Six strictly correlated electrons in an exponential dot

In the continuous plane, six electrons have a density ρ ∝ exp(−2r). Pairs at distance d repel with w = 1/√(d² + 0.25). V is the least mean repulsion of any plan, a joint distribution of the 6 positions with density ρ.

Bounds on V are rounded outwards (lower ones down, upper ones up), and percentages come from the printed numbers.

A first bound uses only ∫r²ρ = 6·1.5 = 9. As Σ_{i<j} d² = 6Σ|r_i|² − |Σr_i|², the mean d² of the 15 pairs is at most (2/5)·9 = 3.6, and since w is falling and convex in d², V is at least 15 times w at that d²: V ≥ 7.6.

Upper bounds. The mean number N(r) within r is 1, 2, … at r = 0.366, 0.594, 0.839, 1.14, 1.62. Cut ρ into 2400 thin annuli of equal weight, deal them into 400 equally likely configurations, optimize each one's angles and rotate it at random. Placing electrons at N(r) = t, 1 + t, 2 + t, … for 0 < t < 1 gives V ≤ 10.24254, the zigzag t, 2 − t, 2 + t, 4 − t, 4 + t, … gives 10.17947, and annealing the deal gives 10.16901 (6 s).

Lower bounds. Suppose w ≥ g = u(r) + u(r′) + Σ_{l≤L} K_l(r, r′) cos lθ at all radii and mutual angles θ, where each kernel K_l is positive semidefinite. Summed over all pairs and self-pairs, its term is a sum of squared multipole moments, which average at least those of ρ (zero for l > 0). So V ≥ 5∫ρu + ½∬ρρK₀ − ½Σ∫ρK_l(r, r). A semidefinite program finds g in 18 radial splines, and interval arithmetic checks it everywhere, lowering it slightly where needed. Gaps to the best plan are relative to its repulsion:
L | unknowns | V ≥ | gap | time | g at r = r′ = 0.84
0 | 171 | 8.59186 | 16% | 4 s | 0.571
1 | 342 | 9.96239 | 2.0% | 7 s | 0.764 + 0.239 cos θ
2 | 513 | 10.16606 | 0.029% | 9 s | 0.840 + 0.334 cos θ + 0.065 cos 2θ
3 | 684 | 10.16798 | 0.010% | 13 s | 0.856 + 0.356 cos θ + 0.080 cos 2θ + 0.009 cos 3θ
4 | 855 | no gain | 0.010% | 12 s | 0.856 + 0.356 cos θ + 0.080 cos 2θ + 0.009 cos 3θ
Terms of g under 0.0005 in size are left out.

So 10.16798 ≤ V ≤ 10.16901. What follows is uncertified.

The bound's derivative approximates the Kantorovich potential v = δV/δρ; a trap −v would balance the repulsion. The last three columns are averages over the best plan, for an electron at r and for the count within r:
r | N(r) | ρ | v − v(2.6) | outward force | distance to nearest neighbour | count's variance
0.14 | 0.20 | 2.9 | 3.41 | 0.76 | 0.72 | 0.16
0.27 | 0.62 | 2.2 | 3.27 | 1.3 | 0.69 | 0.24
0.4 | 1.15 | 1.7 | 3.08 | 1.7 | 0.70 | 0.16
0.52 | 1.67 | 1.4 | 2.86 | 1.9 | 0.72 | 0.37
0.64 | 2.20 | 1.1 | 2.61 | 2.1 | 0.75 | 0.44
0.77 | 2.73 | 0.82 | 2.34 | 2.1 | 0.82 | 0.21
0.91 | 3.26 | 0.62 | 2.06 | 2.0 | 0.90 | 0.23
1.1 | 3.87 | 0.42 | 1.70 | 1.8 | 1.0 | 0.51
1.3 | 4.40 | 0.28 | 1.36 | 1.6 | 1.1 | 0.40
1.5 | 4.81 | 0.19 | 1.06 | 1.4 | 1.3 | 0.16
1.9 | 5.36 | 0.085 | 0.578 | 1.0 | 1.5 | 0.23
2.6 | 5.79 | 0.021 | 0 | 0.65 | 2.2 | 0.16

How closely the rounded series for g follow w at r = r′ = 0.84:
θ | w | L = 1 | L = 2 | L = 4
15° | 1.832 | 0.995 | 1.219 | 1.276
30° | 1.509 | 0.971 | 1.162 | 1.204
45° | 1.228 | 0.933 | 1.076 | 1.101
60° | 1.023 | 0.884 | 0.975 | 0.985
75° | 0.878 | 0.826 | 0.870 | 0.872
90° | 0.776 | 0.764 | 0.775 | 0.776
105° | 0.702 | 0.702 | 0.697 | 0.701
120° | 0.650 | 0.645 | 0.641 | 0.647
150° | 0.589 | 0.557 | 0.583 | 0.588
180° | 0.571 | 0.525 | 0.571 | 0.571

Each program's dual is a relaxed pair distribution. In any plan 6 + 2⟨Σ_{i<j} cos lθ⟩ is a mean square, but these distributions need to keep it nonnegative only for l ≤ L:
l | L = 1 | L = 2 | L = 4 | plan
1 | 0.6 | 0.1 | 0.01 | 0.004
2 | −18 | 2.4 | 2.7 | 2.6
3 | 19 | −3 | 0.05 | 0.02
4 | 19 | 22 | 19 | 15
5 | −8 | −2.6 | 0.3 | 0.1
6 | 4 | 10 | 12 | 10

Some of the plan's configurations, as radii and angles from the outermost, with their repulsion before rounding:
3.0 at 0°, 1.0 at 137°, 0.99 at 226°, 0.69 at 50°, 0.68 at 313°, 0.098 at 180°: repulsion 9.97
2.4 at 0°, 1.1 at 138°, 1.1 at 232°, 0.63 at 55°, 0.59 at 314°, 0.18 at 180°: repulsion 10.2
2.1 at 0°, 1.4 at 174°, 0.88 at 265°, 0.80 at 86°, 0.44 at 353°, 0.24 at 180°: repulsion 10.2
1.8 at 0°, 1.3 at 130°, 1.3 at 233°, 0.53 at 55°, 0.51 at 307°, 0.29 at 180°: repulsion 10.2
1.7 at 0°, 1.5 at 142°, 1.2 at 248°, 0.59 at 69°, 0.40 at 320°, 0.34 at 181°: repulsion 10.3